Certified bond orders and spin densities of a seven-site cluster with 15 bonds in the attractive Hubbard model

The seven sites have one orbital each, and the 15 bonds are 1–2–3–4–5–6, 1–6, 1–7, 2–5, 2–6, 2–7, 3–6, 3–7, 4–6, 4–7 and 5–7. The Hamiltonian is H = −t Σ hᵢⱼ + U Σ nᵢ↑nᵢ↓, where hᵢⱼ = Σσ (c†ᵢσ cⱼσ + h.c.) hops along a bond. Here t = 1 and U = −2, so energies are in units of t.

Consider the lowest state of this finite lattice model with five electrons and total spin S = Sᶻ = 1/2, or the equal mixture if there are several. We bound its expectation values of 12 local operators X, such as h₁₂, Sᶻ₃, n₆↑n₆↓ and S₁·S₂. A bond's order is ⟨hᵢⱼ⟩/2.

Bounds are rounded outwards (lower ones down, upper ones up, after a tiny safety margin that can shift even round values). Ratios and percentages come from the printed numbers.

The one-electron levels are −4.366, −0.670, 0 (twice), 0.550, 2 and 2.487, so five free electrons leave an open shell, with one in the two orbitals at 0. A Lanczos vector of spin 1/2 over 735 determinants shows that the lowest doublet has ⟨H⟩ ≤ −12.1787, against −11.9380 for the best determinant found, a correlation energy of 0.2407. So that doublet's ⟨X⟩ lies between the least and greatest values over all moments that obey its ceiling on ⟨H⟩, make ⟨A†B⟩ a positive semidefinite matrix, and have ⟨A†Z⟩ = 0 for Z = Σnᵢ − 5 and the total Sᶻ − 1/2 and S⁺. They are also invariant under the four permutations of the sites that preserve H. A and B run over 1, cᵢσ, nᵢ, nᵢ↑nᵢ↓, cᵢ↑cᵢ↓ and the spins Sᵢ and the families below, together with adjoints, spin-rotated images and i ↔ j.

level | added | moments | ⟨H⟩ ≥ | room under the ceiling | room/correlation energy | seconds for all X
1 | nᵢ↓cᵢ↑ on the 7 sites | 233 | −12.7649 | 0.5862 | 244% | 2.1
2 | c†ⱼ↓cᵢ↑cᵢ↓ on the 15 bonds | 682 | −12.6586 | 0.4799 | 199% | 8.9
3 | nᵢcⱼ↑ on the 15 bonds; c†ᵢσ cⱼσ′ and cᵢσ cⱼσ′ on the 15 bonds | 1660 | −12.3064 | 0.1277 | 53% | 73
4 | stationarity conditions, ⟨[H, A†B]⟩ = 0, true of any eigenstate, for A and B of the form cᵢ↑ or nᵢ↓cᵢ↑ | 1688 | −12.2963 | 0.1176 | 49% | 88

Each end of each interval on ⟨X⟩ has its own verified certificate.

X | level 1 | level 2 | level 3 | level 4 | symmetry-averaged trial state
h₁₂ | [0.14, 1.74] | [0.20, 1.72] | [0.707, 1.561] | [0.871, 1.399] | 1.309
h₁₆ | [−0.02, 1.05] | [0.03, 1.01] | [0.276, 0.802] | [0.442, 0.655] | 0.539
h₂₃ | [−0.14, 0.89] | [−0.08, 0.85] | [0.130, 0.644] | [0.264, 0.545] | 0.361
h₂₆ | [0.20, 1.07] | [0.27, 1.04] | [0.491, 0.882] | [0.591, 0.758] | 0.680
h₃₄ | [0.31, 1.24] | [0.36, 1.21] | [0.640, 1.106] | [0.735, 1.025] | 0.985
h₁₂ − h₂₃ | [−0.55, 1.67] | [−0.47, 1.62] | [0.155, 1.346] | [0.355, 1.106] | 0.948
Sᶻ₁ | [−0.16, 0.38] | [−0.15, 0.36] | [−0.065, 0.189] | [−0.019, 0.146] | 0.002
Sᶻ₃ | [−0.09, 0.29] | [−0.08, 0.29] | [−0.018, 0.241] | [−0.003, 0.228] | 0.221
n₁↑n₁↓ | [−0.01, 0.81] | [−0.01, 0.78] | [0.110, 0.646] | [0.158, 0.549] | 0.431
n₆↑n₆↓ | [−0.01, 0.57] | [0.00, 0.54] | [0.014, 0.378] | [0.027, 0.353] | 0.034
S₁·S₂ | [−0.40, 0.40] | [−0.39, 0.39] | [−0.205, 0.006] | [−0.160, −0.025] | −0.120
S₂·S₃ | [−0.32, 0.30] | [−0.31, 0.29] | [−0.076, 0.047] | [−0.059, 0.034] | −0.011

Level 3 proves that ⟨h₁₂⟩ > ⟨h₂₃⟩. Subtracting level 4's intervals of h₁₂ and h₂₃ would give [0.326, 1.135], 1.08 times as wide as bounding the difference itself. Stationarity narrows the intervals by 10% for n₆↑n₆↓ up to 60% for h₁₆.

A worse trial state raises the ceiling. At level 3 the interval for h₂₃ then grows like this:

ceiling raised by | room | interval | width/√room
0 | 0.1277 | [0.130, 0.644] | 1.4
0.1 | 0.2277 | [0.041, 0.731] | 1.4
0.4 | 0.5277 | [−0.151, 0.903] | 1.5
2 | 2.1277 | [−0.729, 1.319] | 1.4

From the first row to the third, the width goes as the room to the power 0.51, near the ½ expected if the least energy at fixed ⟨X⟩ is quadratic in ⟨X⟩.